Bound states of a waveguide link with two leads

· · · · · ↑
· · · · A B
· · C D E ·
← F G · H I
· J K · L ·

A to L are unit squares. Each arrow continues its row or column to infinity. With hard walls, bound the eigenvalues λₙ of −∇² below the continuum.

Bounds are rounded outwards (lower ones down, upper ones up). Gaps and binding energies come from the printed numbers.

The leads are 1 wide, so the continuum's edge is π² = 9.869604. Cutting off the leads and separating these pieces, with Neumann conditions on all sides that aren't entirely wall, can only lower any level that lies below the edge:

piece | size | hard on | levels/π²
AB, HI | 2×1 | left, right | (1/2)² + 0 = 1/4; too high: 1 + 0 = 1
CGK | 1×3 | bottom, top | 0 + (1/3)² = 1/9; 0 + (2/3)² = 4/9; too high: 0 + 1 = 1
D | 1×1 | bottom, top | too high: 0 + 1 = 1
E | 1×1 | right | (1/2)² + 0 = 1/4; too high: (1/2)² + 1 = 5/4
FJ | 1×2 | bottom, top | 0 + (1/2)² = 1/4; too high: 0 + 1 = 1
L | 1×1 | left, right, bottom | too high: 1 + (1/2)² = 5/4

With six values below 1, at most six levels lie there. Hard walls around FGJK (2×2, with 1/2) prove at least one.

Cut each lead off. A hard wall at the cut raises the levels. A Robin wall with the coefficient κ = √(t − ε), where t is that lead's threshold, can only lower any level that lies below the energy ε. With ε at the edge, finite elements (Lehmann–Goerisch from below, Ritz from above) bracket the count:

lead kept, in widths | Robin levels ≥ | hard levels ≤ | count | time
0 | 4.218, 6.982, 8.001, 8.840, 9.576, 9.928 | 4.680, 7.151, 8.883, 9.271, 11.21 | 4 to 5 | 0.5 s
1/2 | 4.451, 7.092, 8.441, 8.961, 9.706, 9.946 | 4.491, 7.115, 8.706, 9.090, 10.35 | 4 to 5 | 0.6 s
3/2 | 4.470, 7.103, 8.559, 9.003, 9.753, 9.924 | 4.472, 7.105, 8.589, 9.024, 9.971 | 4 to 5 | 0.5 s

Putting ε at each level gives the lower bounds below, and trial tails that decay at the rate κ give the upper ones. Binding is the edge minus the upper bound.

n | κ | lower | upper | binding/edge | gap/binding
1 | 2.323 | 4.47122 | 4.47125 | 54.7% | 0.00056%
2 | 1.662 | 7.10384 | 7.10410 | 28.0% | 0.0094%
3 | 1.138 | 8.57357 | 8.57389 | 13.1% | 0.025%
4 | 0.9251 | 9.01306 | 9.01353 | 8.67% | 0.055%
5 | 0.2525 | 9.80555 | 9.80577 | 0.65% | 0.34%

So exactly five levels lie below the edge, and the hard walls miss one. The maps give the trial probabilities in percent (uncertified), with the sign of ψ, or ± where both signs matter.

n = 1, with 1% in the leads:
 ·  ·  · <1 <1
 ·  1 <1 <1  ·
29 28  · <1 <1
21 20  · <1  ·

n = 2, with 1% in the leads:
  ·   ·   · +12  +3
  ·  +1  +9 +41   ·
 <1  <1   · +27  +4
 <1  <1   ·  +2   ·

n = 3, with 8% in the leads:
  ·   ·   · −22 −23
  ·  −1  −1  ±5   ·
 <1  <1   · +28  +7
 <1  <1   ·  +5   ·

n = 4, with 4% in the leads:
  ·   ·   ·  −2  −4
  · +38 +13  ±1   ·
 ±5 +21   ·  −2  −1
 −8  −1   ·  <1   ·

n = 5, with 51% in the leads:
 ·  ·  · ±1 −8
 · <1 +4 +9  ·
+9 −4  · −6 −2
±1 −3  · −2  ·